Bounds on the spin states of ions of spin 1/2 and 1 bridged by a radical ligand

The cluster has four orbitals and four electrons, with model parameters in eV:
- ion A: orbital d₁ at ε = −4.5; U = 6
- ligand L: orbital π at ε = −0.5; U = 3
- ion B: orbitals d₁ and d₂ at ε = −8.5; U = 6, J = 1
Each atom has Σ εᵢnᵢ + U Σ nᵢ↑nᵢ↓, plus Kanamori's (U − 5J/2)nᵢnⱼ − 2J Sᵢ·Sⱼ + J(c†ᵢ↑c†ᵢ↓cⱼ↓cⱼ↑ + h.c.) for each pair of its orbitals. The hopping −t Σσ (c†ᵢσ cⱼσ + h.c.) has t = 0.3 for A(d₁)–L(π), B(d₁)–L(π) and A(d₁)–B(d₁).

E(S) is this finite model's lowest energy with total spin S, measured from −19 eV, the rounded minimum without hopping. Which spin is lowest, and how much of the Hilbert space does a proof need?

Bounds are rounded outwards (lower ones down, upper ones up, after a tiny safety margin that can shift even round values). Unless stated otherwise, differences and percentages come from the printed numbers.

Write n(s) for an atom with n electrons and spin s. The atomic multiplets used below are
- A: 0(0) at 0; 1(1/2) at −4.5; 2(0) at −3
- L: 0(0) at 0; 1(1/2) at −0.5; 2(0) at 2
- B: 1(1/2) at −8.5; 2(1) at −14; 2(0) at −12; 3(1/2) at −12.5

Sort the states of spin S into classes by the multiplet on each atom. If a state's parts have lengths xₖ, then ⟨H⟩ ≥ Σ fₖxₖ² − 2Σ τₖₗxₖxₗ, where fₖ is class k's atomic energy and τₖₗ, for l < k, is the norm of the hopping between two classes. So this comparison matrix's lowest eigenvalue bounds E(S) from below. H also conserves the parity of the electron count in each of {A(d₁), L(π), B(d₁)} and B(d₂), so each parity sector can have its own matrix, and E(S) is at least the least of their bounds. Numerically a lowest state lies in (odd, odd) for S = 0, 1 and 2. There the matrix has eight classes for S = 0, eight classes for S = 1 and one class for S = 2.

class | A L B | f | τ to earlier rows, S = 0 | τ to earlier rows, S = 1 | τ to earlier rows, S = 2 | x² at the bound, S = 1 | true weight
1 | 1(1/2) 1(1/2) 2(1) | 0 | – | – | – | 0.902 | 0.928
2 | 1(1/2) 0(0) 3(1/2) | 2 | 0.367 to 1 | 0.367 to 1 | no such state | 0.038 | 0.026
3 | 1(1/2) 1(1/2) 2(0) | 2 | 0.212 to 2 | 0.212 to 2 | no such state | 0.001 | 0.0003
4 | 2(0) 0(0) 2(1) | 2 | no such state | 0.424 to 1, 0.300 to 2 | no such state | 0.045 | 0.041
5 | 2(0) 0(0) 2(0) | 4 | 0.300 to 2, 0.424 to 3 | no such state | no such state | – | –
6 | 0(0) 1(1/2) 3(1/2) | 6 | 0.367 to 1, 0.300 to 2, 0.212 to 3 | 0.367 to 1, 0.300 to 2, 0.212 to 3 | no such state | 0.005 | 0.0008
7 | 0(0) 2(0) 2(1) | 7 | no such state | 0.424 to 1, 0.300 to 6 | no such state | 0.004 | 0.003
8 | 2(0) 1(1/2) 1(1/2) | 7 | 0.367 to 1, 0.212 to 3, 0.300 to 5 | 0.367 to 1, 0.212 to 3, 0.300 to 4 | no such state | 0.003 | 0.00003
9 | 1(1/2) 2(0) 1(1/2) | 8 | 0.367 to 1, 0.212 to 3, 0.300 to 8 | 0.367 to 1, 0.212 to 3, 0.300 to 7, 0.300 to 8 | no such state | 0.002 | 0.001
10 | 0(0) 2(0) 2(0) | 9 | 0.424 to 3, 0.300 to 6, 0.300 to 9 | no such state | no such state | – | –

With their entries unrounded, the matrices' lowest eigenvalues are at least −0.134, −0.265 and −0.001. Next, keep all states below a cut in f. Alone they give an upper bound. Keeping their coupling to the rest, whose own block is replaced by floors from its comparison matrix, gives a lower bound. For S = 1 the cuts keep 2, 7, 8 and 15 of 15 states. The last row is a verified diagonalization, and the others took 0.1 s in all.

method | E(0) | E(1) | E(2)
classes by charge alone | ≥ −0.261 | ≥ −0.304 | ≥ −0.001
classes by multiplet | ≥ −0.138 | ≥ −0.267 | ≥ −0.001
classes by multiplet and parity | ≥ −0.134 | ≥ −0.265 | ≥ −0.001
cut at 1 eV | [−0.134, 0.001] | [−0.265, 0.001] | [−0.001, 0.001]
cut at 3 eV | [−0.119, −0.066] | [−0.174, −0.136] | [−0.001, 0.001]
cut at 6 eV | [−0.119, −0.066] | [−0.174, −0.136] | [−0.001, 0.001]
cut at 10 eV | [−0.119, −0.118] | [−0.171, −0.170] | [−0.001, 0.001]
all states | [−0.1188, −0.1187] | [−0.1706, −0.1705] | [−0.0001, 0.0001]

For S = 1 the multiplet bound in the sector shown misses the last row's upper end by 0.0945 eV, or 55% of |E(1)|, which measures the gain from hopping. Making the true state's couplings between classes all negative accounts for 8% of the unrounded slack; that part is interference around loops of classes. The ground state is a triplet, and the singlet is 51.7 to 51.9 meV higher. Given its upper bound, the rows down to classes by multiplet already exclude the other spins shown.

With every hopping scaled, the bound by multiplet and parity and a numerical eigenvector give these brackets.

factor | E(0) | E(1) | E(2) | width/|E(1)|
0.25 | [−0.00802, −0.00779] | [−0.0158, −0.0104] | [−0.00001, 0.00001] | 52%
0.5 | [−0.0326, −0.0307] | [−0.065, −0.042] | [−0.00001, 0.00001] | 55%
1.5 | [−0.310, −0.256] | [−0.585, −0.376] | [−0.00001, 0.00001] | 56%
2 | [−0.561, −0.438] | [−0.993, −0.642] | [−0.00001, 0.00001] | 55%